Two-electron density-matrix bounds for BeSiH with Be–Si at 3 Å, (5e, 7o)

The model geometry is Cs, with these bond lengths in Å: Be–Si 2.06; Si–H 1.64. Angle: H–Si–Be 54°. From there Be–Si is set to 3 Å, the pieces moving rigidly. H is the Coulomb Hamiltonian of 5 electrons in the 7 natural orbitals of a ²A″ CASSCF/def2-SVP solution, with 7 inner orbitals (6 a′, 1 a″) kept full. This finite model is defined by its integrals in double precision, and its lower bounds say nothing about the continuum.

Orbitals (Cs labels; main atomic weights; outer means beyond the valence shells):
1 (a′): on Si; Si 3s 78%, Si 3p 20%
2 (a′): Be 2s
3 (a″): Si 3pπ
4 (a′): σ(Be–Si); Be 2p 62%, Si 3p 34%
5 (a″): Be 2pπ
6 (a′): σ*(Be–Si); Si 3p 52%, Be 2p 34%, non-valence 10%
7 (a′): partly outer

The determinant Φ with occupations |2210000⟩ and unpaired spins up lies at −303.8782 hartree. E is H's lowest doublet eigenvalue, in millihartree (mEh) from there, and −E will be called the correlation energy. How closely does each positivity condition bound E, and what does it forbid?

Energy bounds are rounded outwards (lower ones down, upper ones up). The gaps and percentages that follow come from the printed numbers, and are rounded down where marked ≥.

⟨H⟩ is linear in the one- and two-electron density matrices (the moments), so its minimum under conditions that every state obeys is a lower bound, here certified in interval arithmetic. The minimizing moments are called the optimum. With annihilators a, occupations n = a†a and their total N, ⟨B†B⟩ ≥ 0 for any linear combination B of monomials aa (D), a†a† (Q) or a†a (G). For aaa (T1) or a†aa (T2), the three-electron terms cancel in ⟨B†B + BB†⟩ ≥ 0. With S_z = S = 1/2, the sum rules are ⟨X(N↑ − 3)⟩ = ⟨X(N↓ − 2)⟩ = ⟨XS₊⟩ = 0 for X = 1 or a†a. They fix 3 ↑↑, 6 ↑↓ and 1 ↓↓ electron pairs, and 6, 20 and 10 hole pairs. The 923 distinct moments fill blocks of these sizes.
operators | A′ | A″
D, Q, ΔS_z = 0 | 29 | 20
D, Q, ΔS_z = ±1 | 11 | 10
G, ΔS_z = 0 | 58 | 40
G, ΔS_z = ±1 | 29 | 20
T1, ΔS_z = ±1/2 | 75 | 72
T1, ΔS_z = ±3/2 | 15 | 20
T2, ΔS_z = ±1/2 | 260 | 230
T2, ΔS_z = ±3/2 | 75 | 72

H couples Φ by V = 66 mEh to a function with occupations |2012000⟩ that lies Δ = 255 above it, so those two alone reach about Δ/2 − √(V² + Δ²/4) = −16. Full CI (240 ²A″ functions) gives a state Ψ with the leading weights |2210000⟩ 0.870, |2012000⟩ 0.044, |2010200⟩ 0.032, |0210020⟩ 0.010, |1210001⟩ 0.0093, |0211010⟩ 0.0084 and occupations 1.931, 1.819, 0.999, 0.116, 0.073, 0.042, 0.020. Ψ proves E ≤ −60.3409 and is numerically exact, so a lower bound's gap to that is its own slack. Among cheaper upper bounds, CISD (73 functions) gives −56.9, CISDT (170 functions) gives −57.9 and CISDTQ (231 functions) gives −60.3383, with excitations counted by orbital occupations.

In the ladder, Pauli caps each spin orbital at one electron. An eigenvalue is the least value of a condition's mean square over B with coefficients of norm 1, and the last column has those below −10⁻⁵ of the next two conditions, at each optimum.
conditions | E ≥ | gap | gap over −E | seconds | eigenvalues
D | −894 | 833.6591 | 1382% | 0.4 | Q −1.5, G −3.8
D+Pauli | −713 | 652.6591 | 1082% | 0.3 | Q −0.98, G −2.5
DQ | −343 | 282.6591 | 468% | 0.4 | G −1.2, T1 −0.46
DG | −68.26 | 7.9191 | 13% | 0.5 | Q −0.019, T1 −0.026
DQG | −66.68 | 6.3391 | 11% | 0.6 | T1 −0.019, T2 −0.030
DQG+T1 | −63.56 | 3.2191 | 5.3% | 1.1 | T2 −0.012
DQG+T2 | −60.5006 | 0.1597 | 0.26% | 7.9 | T1 −0.00004
DQG+T1+T2 | −60.5004 | 0.1595 | 0.26% | 9.1 | –

D alone lets orbital 1 [on Si] hold 2.39 electrons, and Pauli closes 22% of the D gap.

The D+Pauli optimum violates Q, for example on orbital 1 [on Si]. For B = a†₁↑a†₁↓, B†B = (1−n₁↑)(1−n₁↓) = 1 − n₁↑ − n₁↓ + n₁↑n₁↓ has the mean 0.028 in Ψ, but −0.868 in that optimum. In all, Q closes 57% of the D+Pauli gap. Imposing this inequality alone gives E ≥ −560, or 41% of the gain from Q.

The DQ optimum violates G, for example on orbitals 1 [on Si], 2 [Be 2s], 3 [Si 3pπ] and 5 [Be 2pπ]. Take B₁ = a†₃↑a₂↓ and B₂ = a†₁↑a₅↓.
rounded mean of | Ψ | DQ
B₁†B₁ = n₂↓(1−n₃↑) = n₂↓ − n₂↓n₃↑ | 0.008 | 0.209
B₂†B₂ = (1−n₁↑)n₅↓ = n₅↓ − n₁↑n₅↓ | 0.001 | 0.130
B₁†B₂ = a†₂↓a₃↑a†₁↑a₅↓ = −a†₁↑a†₂↓a₅↓a₃↑ | 0.000 | −0.620
In the last column the cross term's size exceeds the Cauchy–Schwarz limit √(0.209×0.130) = 0.165. For B = B₁ + B₂, ⟨B†B⟩ = 0.209 + 0.130 − 2×0.620 = −0.901, against 0.009 in Ψ. In all, G closes 98% of the DQ gap. Imposing this 2×2 block alone gives E ≥ −339, or 1.4% of the gain from G. All of G on these 4 orbitals gives E ≥ −303, or 14% of that gain.

The DG optimum violates Q, for example on orbitals 1 [on Si], 4 [σ(Be–Si)], 6 [σ*(Be–Si)] and 7 [partly outer]. Take B₁ = a†₆↑a†₇↑, B₂ = a†₄↑a†₇↑, B₃ = a†₁↑a†₄↑ and B₄ = a†₁↑a†₆↑.
rounded mean of | Ψ | DG
B₁†B₁ = (1−n₆↑)(1−n₇↑) = 1 − n₆↑ − n₇↑ + n₆↑n₇↑ | 0.96527 | 0.95864
B₂†B₂ = (1−n₄↑)(1−n₇↑) = 1 − n₄↑ − n₇↑ + n₄↑n₇↑ | 0.92851 | 0.90434
B₃†B₃ = (1−n₁↑)(1−n₄↑) = 1 − n₁↑ − n₄↑ + n₁↑n₄↑ | 0.02195 | 0.01808
B₄†B₄ = (1−n₁↑)(1−n₆↑) = 1 − n₁↑ − n₆↑ + n₁↑n₆↑ | 0.01398 | 0.00881
B₁†B₂ = −(1 − n₇↑)a†₄↑a₆↑ | 0.00028 | 0.01609
B₁†B₃ = a₇↑a₆↑a†₁↑a†₄↑ = a†₁↑a†₄↑a₇↑a₆↑ | 0.00000 | −0.00246
B₁†B₄ = (1 − n₆↑)a†₁↑a₇↑ | −0.04303 | −0.04343
B₂†B₃ = (1 − n₄↑)a†₁↑a₇↑ | −0.04074 | −0.04235
B₂†B₄ = a₇↑a₄↑a†₁↑a†₆↑ = a†₁↑a†₆↑a₇↑a₄↑ | 0.00059 | 0.00131
B₃†B₄ = −(1 − n₁↑)a†₆↑a₄↑ | 0.00996 | 0.01120
For B = B₁ − B₂ − 13B₃ + 19B₄, the last column gives ⟨B†B⟩ = 0.95864 + 0.90434 + 169×0.01808 + 361×0.00881 − 2×0.01609 + 26×0.00246 − 38×0.04343 − 26×0.04235 − 38×0.00131 − 494×0.01120 = −0.20333, against 3.01251 in Ψ. In all, Q closes 20% of the DG gap. Imposing this 4×4 block alone gains next to nothing. All of Q on these 4 orbitals gives E ≥ −67.88, or 24% of the gain from Q.

The DQG optimum violates T1, for example on orbitals 2 [Be 2s], 3 [Si 3pπ] and 5 [Be 2pπ]. For B = a₅↑a₃↑a₂↑ (braces are anticommutators), {B†, B} = n₂↑n₃↑n₅↑ + (1−n₂↑)(1−n₃↑)(1−n₅↑) = 1 − n₂↑ − n₃↑ − n₅↑ + n₂↑n₃↑ + n₂↑n₅↑ + n₃↑n₅↑ has the mean 0.001 in Ψ, but −0.004 in that optimum. In all, T1 closes 49% of the DQG gap. Imposing this inequality alone gives E ≥ −66.65, or 1.0% of the gain from T1. All of T1 on these 3 orbitals gives E ≥ −66.65, or 1.0% of that gain.

The DQG optimum violates T2, for example on orbitals 1 [on Si], 3 [Si 3pπ] and 7 [partly outer]. Take B₁ = a†₃↓a₃↑a₁↑ and B₂ = a†₁↓a₇↑a₁↑.
rounded mean of | Ψ | DQG
{B₁†, B₁} = n₁↑n₃↑(1−n₃↓) + (1−n₁↑)(1−n₃↑)n₃↓ = n₃↓ + n₁↑n₃↑ − n₁↑n₃↓ − n₃↑n₃↓ | 0.955 | 0.954
{B₂†, B₂} = n₁↑(1−n₁↓)n₇↑ + (1−n₁↑)n₁↓(1−n₇↑) | 0.008 | 0.003
{B₁†, B₂} = −[n₁↑ + (1−n₁↑)]a†₁↓a†₃↑a₇↑a₃↓ = −a†₁↓a†₃↑a₇↑a₃↓ | −0.081 | −0.088
In the last column the cross term's size exceeds the Cauchy–Schwarz limit √(0.954×0.003) = 0.053. For B = B₁ + 8B₂, ⟨B†B + BB†⟩ = 0.954 + 64×0.003 − 16×0.088 = −0.262, against 0.171 in Ψ. In all, T2 closes 97% of the DQG gap. Imposing this 2×2 block alone gives E ≥ −66.43, or 4.0% of the gain from T2. All of T2 on these 3 orbitals gives E ≥ −66.05, or 10% of that gain.

The DQG+T1 optimum violates T2, for example on orbitals 3 [Si 3pπ] and 5 [Be 2pπ]. For B = a†₅↓a₅↑a₃↑, {B†, B} = n₃↑n₅↑(1−n₅↓) + (1−n₃↑)(1−n₅↑)n₅↓ = n₅↓ + n₃↑n₅↑ − n₃↑n₅↓ − n₅↑n₅↓ has the mean 0.0027 in Ψ, but −0.0014 in that optimum. In all, T2 closes 95% of the DQG+T1 gap. Imposing this inequality alone gains next to nothing. All of T2 on these 2 orbitals gives E ≥ −63.54, or 0.7% of the gain from T2.

The optima's moments, here and above, are uncertified. In this selection, n with no arrow counts both spins, and S is an orbital's spin.
rounded mean of | Ψ | DQG+T1+T2 | DQG+T1 | DQG | DQ
n₁ | 1.931 | 1.930 | 1.926 | 1.923 | 1.095
n₂ | 1.819 | 1.818 | 1.803 | 1.792 | 1.032
n₃ | 0.999 | 0.998 | 0.990 | 0.986 | 0.722
n₄ | 0.116 | 0.117 | 0.137 | 0.139 | 0.787
n₅ | 0.073 | 0.074 | 0.076 | 0.083 | 0.715
n₆ | 0.042 | 0.043 | 0.046 | 0.053 | 0.618
n₇ | 0.020 | 0.020 | 0.023 | 0.024 | 0.031
a†₄↑a†₄↓a₂↓a₂↑ | −0.202 | −0.202 | −0.202 | −0.203 | −0.037
a†₅↑a†₅↓a₂↓a₂↑ | −0.173 | −0.173 | −0.171 | −0.170 | 0.002
a†₆↑a†₆↓a₁↓a₁↑ | −0.105 | −0.105 | −0.114 | −0.118 | 0.029
S₄·S₆ | −0.010 | −0.010 | −0.010 | −0.009 | 0.090
S₃·S₇ | −0.005 | −0.005 | −0.006 | −0.008 | 0.001

So −60.5004 ≤ E ≤ −60.3409. CISD provably holds at least 56.9/66.68 ≥ 85.3% of the correlation energy by DQG, and 56.9/60.5004 ≥ 94.0% by DQG+T1+T2.